Ground-state bootstrap of a Fermi–Pasta–Ulam–Tsingou chain with fixed ends

On the whole of ℝ³, with ħ = 1, H = ½(p_x² + p_y² + p_z²) + V and
  V = [x³ + (y − x)³ + (z − y)³ − z³] + 0.25[x⁴ + (y − x)⁴ + (z − y)⁴ + z⁴].
Bound the ground energy E₀ on both sides.

Bounds, including derived ones, are rounded outwards (lower ones down, upper ones up). Widths and growth factors come from the printed numbers.

Expanded, V = 0.5x⁴ − x³y + 1.5x²y² − xy³ + 0.5y⁴ − y³z + 1.5y²z² − yz³ + 0.5z⁴ + 3x²y − 3xy² + 3y²z − 3yz². The ground state is invariant under (x, y, z) → (−z, −y, −x). The partial derivatives of V are
  V_x = 2x³ − 3x²y + 3xy² − y³ + 6xy − 3y²
  V_y = −x³ + 3x²y − 3xy² + 2y³ − 3y²z + 3yz² − z³ + 3x² − 6xy + 6yz − 3z²
  V_z = −y³ + 3y²z − 3yz² + 2z³ + 3y² − 6yz
Stationarity, ⟨[H, O]⟩ = 0, gives
  O = xp_x: ⟨p_x²⟩ = 2⟨x⁴⟩ − 3⟨x³y⟩ + 3⟨x²y²⟩ − ⟨xy³⟩ + 6⟨x²y⟩ − 3⟨xy²⟩
  O = yp_y: ⟨p_y²⟩ = −⟨x³y⟩ + 3⟨x²y²⟩ − 3⟨xy³⟩ + 2⟨y⁴⟩ − 3⟨y³z⟩ + 3⟨y²z²⟩ − ⟨yz³⟩ + 3⟨x²y⟩ − 6⟨xy²⟩ + 6⟨y²z⟩ − 3⟨yz²⟩
  O = p_x: 2⟨x³⟩ − 3⟨x²y⟩ + 3⟨xy²⟩ − ⟨y³⟩ + 6⟨xy⟩ − 3⟨y²⟩ = 0
  O = xp_y − yp_x: −⟨x⁴⟩ + ⟨x³y⟩ − ⟨xy³⟩ − 3⟨xy²z⟩ + 3⟨xyz²⟩ − ⟨xz³⟩ + ⟨y⁴⟩ + 3⟨x³⟩ − 6⟨x²y⟩ − 6⟨xy²⟩ + 6⟨xyz⟩ − 3⟨xz²⟩ + 3⟨y³⟩ = 0
  O = yp_z − zp_y: ⟨x³z⟩ − 3⟨x²yz⟩ + 3⟨xy²z⟩ − ⟨y⁴⟩ + ⟨y³z⟩ − ⟨yz³⟩ + ⟨z⁴⟩ − 3⟨x²z⟩ + 6⟨xyz⟩ + 3⟨y³⟩ − 6⟨y²z⟩ − 6⟨yz²⟩ + 3⟨z³⟩ = 0
So E₀ = ⟨ε⟩, with ε = 1.5x⁴ − 3x³y + 4.5x²y² − 3xy³ + 1.5y⁴ − 3y³z + 4.5y²z² − 3yz³ + 1.5z⁴ + 7.5x²y − 7.5xy² + 7.5y²z − 7.5yz².

Every state has ⟨O†O⟩ ≥ 0, and the ground state also has ⟨O†[H, O]⟩ ≥ 0, as O cannot lower its energy. For O = ∂_x + W, with a polynomial W, these are ⟨P⟩ ≥ 0 and ⟨N⟩ ≥ 0, where
  P = xV_x + W² − W_x, N = ½V_xx − 2WV_x + 0.5|∇W|², and likewise in the other variables.

From below:
  O = ∂_x − 0.8 + 1.6x − 0.3y + 0.5x² + 0.4xy − 0.3y² + 0.1yz − 0.1z²: P₁ = 2.25x⁴ − 2.6x³y + 2.86x²y² + 0.1x²yz − 0.1x²z² − 1.24xy³ + 0.08xy²z − 0.08xyz² + 0.09y⁴ − 0.06y³z + 0.07y²z² − 0.02yz³ + 0.01z⁴ + 1.6x³ + 6.98x²y − 4.2xy² + 0.32xyz − 0.32xz² + 0.18y³ − 0.06y²z + 0.06yz² + 1.76x² − 1.6xy + 0.57y² − 0.16yz + 0.16z² − 3.56x + 0.08y − 0.96
  O = ∂_y − 0.7x + 1.7y − 0.7z + 0.6x² − xy + yz − 0.6z²: P₂ = 0.36x⁴ − 2.2x³y + 4x²y² + 1.2x²yz − 0.72x²z² − 3xy³ − 2xy²z + 1.2xyz² + 2y⁴ − 3y³z + 4y²z² − 2.2yz³ + 0.36z⁴ − 0.84x³ + 6.44x²y − 0.84x²z − 9.4xy² + 0.84xz² + 9.4y²z − 6.44yz² + 0.84z³ + 0.49x² − 2.38xy + 0.98xz + 2.89y² − 2.38yz + 0.49z² + x − z − 1.7
  O = ∂_z + 0.8 − 0.3y + 1.6z + 0.1x² − 0.1xy + 0.3y² − 0.4yz − 0.5z²: P₃ = 0.01x⁴ − 0.02x³y + 0.07x²y² − 0.08x²yz − 0.1x²z² − 0.06xy³ + 0.08xy²z + 0.1xyz² + 0.09y⁴ − 1.24y³z + 2.86y²z² − 2.6yz³ + 2.25z⁴ − 0.06x²y + 0.32x²z + 0.06xy² − 0.32xyz − 0.18y³ + 4.2y²z − 6.98yz² − 1.6z³ + 0.16x² − 0.16xy + 0.57y² − 1.6yz + 1.76z² − 0.08y + 3.56z − 0.96
  ε − 0.5P₁ − 0.5P₂ − 0.5P₃ = 0.19x⁴ − 0.59x³y + 1.035x²y² − 0.61x²yz + 0.46x²z² − 0.85xy³ + 0.92xy²z − 0.61xyz² + 0.41y⁴ − 0.85y³z + 1.035y²z² − 0.59yz³ + 0.19z⁴ − 0.38x³ + 0.82x²y + 0.26x²z − 0.73xy² − 0.26xz² + 0.73y²z − 0.82yz² + 0.38z³ − 1.205x² + 2.07xy − 0.49xz − 2.015y² + 2.07yz − 1.205z² + 1.28x − 1.28z + 1.81
This is −1.5 plus a sum of squares, whose exact Gram matrix has size 10.
Hence E₀ ≥ −1.5.

From above:
  O = ∂_x + 2.9x + 0.1y + 0.1z: N₄ = −11.6x⁴ + 17x³y − 0.4x³z − 16.8x²y² + 0.6x²yz + 5.2xy³ − 0.6xy²z + 0.2y⁴ + 0.2y³z − 34.8x²y + 16.2xy² − 1.2xyz + 0.6y³ + 0.6y²z + 3x² − 3xy + 1.5y² + 3y + 4.215
  O = ∂_y + 0.1x + 3.6y + 0.1z: N₅ = 0.2x⁴ + 6.6x³y + 0.2x³z − 21x²y² − 0.6x²yz + 21.2xy³ + 1.2xy²z − 0.6xyz² + 0.2xz³ − 14.4y⁴ + 21.2y³z − 21y²z² + 6.6yz³ + 0.2z⁴ − 0.6x³ − 20.4x²y − 0.6x²z + 43.2xy² + 0.6xz² − 43.2y²z + 20.4yz² + 0.6z³ + 1.5x² − 3xy + 3y² − 3yz + 1.5z² − 3x + 3z + 6.49
  O = ∂_z + 0.1x + 0.1y + 2.9z: N₆ = 0.2xy³ − 0.6xy²z + 0.6xyz² − 0.4xz³ + 0.2y⁴ + 5.2y³z − 16.8y²z² + 17yz³ − 11.6z⁴ − 0.6xy² + 1.2xyz − 0.6y³ − 16.2y²z + 34.8yz² + 1.5y² − 3yz + 3z² − 3y + 4.215
  −ε − 0.15N₄ − 0.12N₅ − 0.15N₆ − 0.09V_x + 0.09V_z = 0.216x⁴ − 0.342x³y + 0.036x³z + 0.54x²y² − 0.018x²yz − 0.354xy³ + 0.036xy²z − 0.018xyz² + 0.036xz³ + 0.168y⁴ − 0.354y³z + 0.54y²z² − 0.342yz³ + 0.216z⁴ − 0.108x³ + 0.438x²y + 0.072x²z − 0.294xy² − 0.072xz² + 0.294y²z − 0.438yz² + 0.108z³ − 0.63x² + 0.27xy − 0.27y² + 0.27yz − 0.63z² + 0.36x − 0.36z − 2.0433
This is −3.45 plus a sum of squares, whose exact Gram matrix has size 10.
Hence E₀ ≤ 3.45.

Give weight 1 to x, y and z and weight 2 to each momentum. Both conditions, for all O up to a total weight, and stationarity, for products of two such O, form a semidefinite program in the moments. Its least and greatest ⟨H⟩ bound E₀, and its duals are checked exactly. The width between the bounds is relative to the zero-point energy, E₀ − min V ≈ 4.56.

constraints | free moments | lower | upper | width | seconds
⟨V⟩ with position moments only | 18 | −3.7785 | none | — | 0.02
weight 2, without ⟨O†[H, O]⟩ ≥ 0 | 16 | −1.22 | none | — | 0.04
weight 2 (13 operators) | 24 | −1.22 | 2.77 | 0.88 | 0.05
weight 3 (32 operators) | 68 | 0.44 | 1.70 | 0.28 | 0.4
weight 4 (71 operators) | 135 | 0.766 | 1.29 | 0.11 | 4
weight 5 (140 operators) | 274 | 0.78016 | 1.13 | 0.077 | 62

Trial states give E₀ ≤ 1.10 (Hartree product) and E₀ ≤ 0.78070 (24 oscillator states a variable).

With constraints left out at weight 3, each bound's distance from the opposite end of the best interval, [0.78016, 0.78070], grows by the factor in brackets:

restriction | lower | upper
momenta appear in no product | −0.21 (×2.9) | 2.45 (×1.8)
⟨O†O⟩ only without momenta | −4.13 (×14) | 1.91 (×1.2)
⟨O†[H, O]⟩ ≥ 0 only to weight 2, stationarity kept | −1.22 (×5.9) | 2.77 (×2.2)
⟨O†O⟩ only to weight 2 | −1.22 (×5.9) | 2.20 (×1.5)
no O of weight 3 acts on x or z | −0.97 (×5.1) | 2.72 (×2.1)

The same constraints bound other means. The further columns are uncertified.

mean of | certified at weight 3 | a loose optimum at weight 2, without ⟨O†[H, O]⟩ ≥ 0 | Hartree product state
x | [−0.8, 0.8] | 0.47 | 0.70
x² | [0.4, 3.0] | 1.25 | 0.68
y² | [0.6, 2.5] | 2.63 | 1.78
xy | [0.02, 2.3] | 0.47 | −0.66
xz | [−0.6, 1.8] | −0.14 | −0.51
x⁴ | [0.4, 16] | 4.46 | 0.86
p_x² | [0.75, 1.60] | 1.09 | 1.34

The covariance of x and y is in [0.02, 2.3], so they are correlated. The variance of y is at least 0.6, so the dipole sum rule makes its polarizability at least 4 × 0.6² ≥ 1.440. The harmonic approximation min V + ½Σω, with min V ≈ −3.778 and ω ≈ 2.03, 3.54, 4.65, gives 1.332, which is provably too high.